Free energy of the hard-core lattice gas on the medial bow-tie lattice with two types of bond

The infinite medial bow-tie lattice has sites A to E in each cell (x,y). With a bare letter meaning cell 0, the bonds of type 1 are the translates of A–B, A–C, A–D(0,−1), A–E(0,−1), B–C(−1,0), B–D, C–E and D–E(−1,0); those of type 2 are the translates of B–C and D–E. Each site holds n = 0 or 1 particles. The Boltzmann weight has a factor (1 − nᵢnⱼ) for each bond of type 1, (1/5)^(nᵢnⱼ) for each bond of type 2 and 8^nᵢ for each site. Z sums these weights on a box of N sites with free boundaries. Bound p = lim (ln Z)/N, which is −βf per site.

Bounds are rounded outwards (lower ones down, upper ones up). Gaps and percentages come from the printed numbers.

Give the states 0, 1 independent probabilities (1, 0) on A, B and E; (1/9, 8/9) on C and D, which breaks no exclusion. By Gibbs–Bogoliubov, p is at least any state's entropy plus its mean log weight, here 0.1395 + (16/45) ln 8, so p ≥ 0.8788.

Order the sites by y, then x, then letter, and write the weight as a product of one factor W per site, which depends on that site and on a few earlier ones, its shield. Summing over the last site turns its W into a number R(shield), and so on backwards, so each site multiplies Z by between min R and max R. Moving a positive factor from some sites in one W to their translates in another leaves p unchanged, and can make R more even. Each site is numbered 0, and its shield 1, 2, … is the first k of its list.
A: E(0,−1), D(0,−1), C(−1,0), E(−1,0), D(1,−1), E(1,−1), D(2,−1), E(2,−1), D(−1,0), D(3,−1)
B: A, C(−1,0), E(−1,0), D(1,−1), E(1,−1), D(−1,0), D(2,−1), E(2,−1), D(3,−1), E(3,−1)
C: B, A, D(1,−1), E(1,−1), E(−1,0), D(2,−1), E(2,−1), D(−1,0), D(3,−1), E(3,−1)
D: B, E(−1,0), C, D(−1,0), D(1,−1), E(1,−1), D(2,−1), E(2,−1), D(−2,0), E(−2,0)
E: D, C, D(1,−1), E(1,−1), D(−1,0), E(−1,0), D(2,−1), E(2,−1), D(−2,0), E(−2,0)
States that break an exclusion within the shield cannot occur, and are left out.

With nothing moved, only the sites that interact with site 0 matter.
A: W = (1 − n₀n₁)(1 − n₀n₂) · 8^n₀, so R(00) = 1 + 8 = 9, R(01) = R(10) = R(11) = 1.
B: W = (1 − n₀n₁)(1 − n₀n₂) · 8^n₀, so R(00) = 1 + 8 = 9, R(01) = R(10) = R(11) = 1.
C: With the exclusion already obeyed on 1–2, W = (1 − n₀n₂) · (1/5)^(n₀n₁) · 8^n₀, so R(00) = 1 + 8 = 9, R(01) = 1, R(10) = 1 + 8/5 = 13/5.
D: W = (1 − n₀n₁)(1 − n₀n₂) · 8^n₀, so R(00) = 1 + 8 = 9, R(01) = R(10) = R(11) = 1.
E: W = (1 − n₀n₂) · (1/5)^(n₀n₁) · 8^n₀, so R(00) = 1 + 8 = 9, R(01) = R(11) = 1, R(10) = 1 + 8/5 = 13/5.
Hence 1 × 1 × 1 × 1 × 1 ≤ e^(5p) ≤ 9 × 9 × 9 × 9 × 9, and 0.000 ≤ p ≤ 2.198.

At k = 2, move factors from 2 of A to 0 of D; 1 of A to 0 of E; 1 of B to 0 of A; 2 of B to 0 of C; 2 of C to 0 of A; 1 of C to 0 of B; 1 of D to 0 of B; 2 of E to 0 of C and 1,2 of A to 0,1 of E.
A: W = (1 − n₀n₁)(1 − n₀n₂) · 8^n₀ · 4^(n₁ + n₂) · (2/3)^n₀ · (2/5)^n₀ · (1/5)^(n₁n₂), so R(00) = 1 + 32/15 = 47/15, R(01) = R(10) = 4, R(11) = 16/5.
B: W = (1 − n₀n₁)(1 − n₀n₂) · 8^n₀ · (3/2)^(n₁ + n₂) · (1/2)^n₀ · (1/3)^n₀, so R(00) = 1 + 4/3 = 7/3, R(01) = R(10) = 3/2, R(11) = 9/4.
C: With the exclusion already obeyed on 1–2, W = (1 − n₀n₂) · (1/5)^(n₀n₁) · 8^n₀ · (2/3)^n₀ · (5/2)^n₂ · 2^n₁ · (1/3)^n₀, so R(00) = 1 + 16/9 = 25/9, R(01) = 5/2, R(10) = 2 + 32/45 = 122/45.
D: W = (1 − n₀n₁)(1 − n₀n₂) · 8^n₀ · (1/4)^n₀ · 3^n₁, so R(00) = R(10) = R(11) = 1 + 2 = 3, R(01) = 1.
E: W = (1 − n₀n₂) · 8^n₀ · (1/4)^n₀ · 3^n₂, and R = 1 + 2 = 3 always.
Hence 47/15 × 3/2 × 5/2 × 1 × 3 ≤ e^(5p) ≤ 4 × 7/3 × 25/9 × 3 × 3, and 0.712 ≤ p ≤ 1.091.

Next, arbitrary moved factors are optimized for each side separately, the lower one by a local search. The upper bound is then the Markov entropy decomposition, which replaces the entropy per site by that of a site given its shield. Gaps are relative to Δ ≈ 0.992, the midpoint of the best bounds.
k | shield states | p ≥ | p ≤ | gap/Δ | time
2 | 19 | 0.924 | 1.056 | 13% | 0.1 s
3 | 36 | 0.951 | 1.020 | 7.0% | 0.2 s
4 | 68 | 0.969 | 1.009 | 4.0% | 0.2 s
5 | 130 | 0.981 | 1.002 | 2.1% | 0.3 s
6 | 232 | 0.986 | 0.998 | 1.2% | 0.4 s
7 | 366 | 0.9881 | 0.9958 | 0.78% | 0.6 s
8 | 732 | 0.9900 | 0.9935 | 0.35% | 2 s
9 | 1,320 | 0.9904 | 0.9931 | 0.27% | 6 s
10 | 2,196 | 0.9907 | 0.9928 | 0.21% | 14 s

The Bethe approximation, 1.0042, lies 1.1% of Δ above the best upper bound. At k = 7, the upper bound is 2.198 with nothing moved, 1.1463 with one-site factors, 1.0109 with pairs, 0.9970 with triples and 0.9958 with four-site factors, as with all factors.

The local distribution that attains the k = 10 upper bound has, uncertified, ⟨nᵢnⱼ⟩ = 0.092 on type 2 and ⟨nᵢ⟩ = 0.343, against 0 and 0.356 in the product state. With the weight 8^(nᵢ) changed to w^(nᵢ), w = 80/11 gives p ≤ 0.9603 and w = 44/5 gives p ≤ 1.0258. As p is convex in ln w, with slope ⟨nᵢ⟩, chords to p ≥ 0.9907 prove 0.318 ≤ ⟨nᵢ⟩ ≤ 0.369, averaged over sites.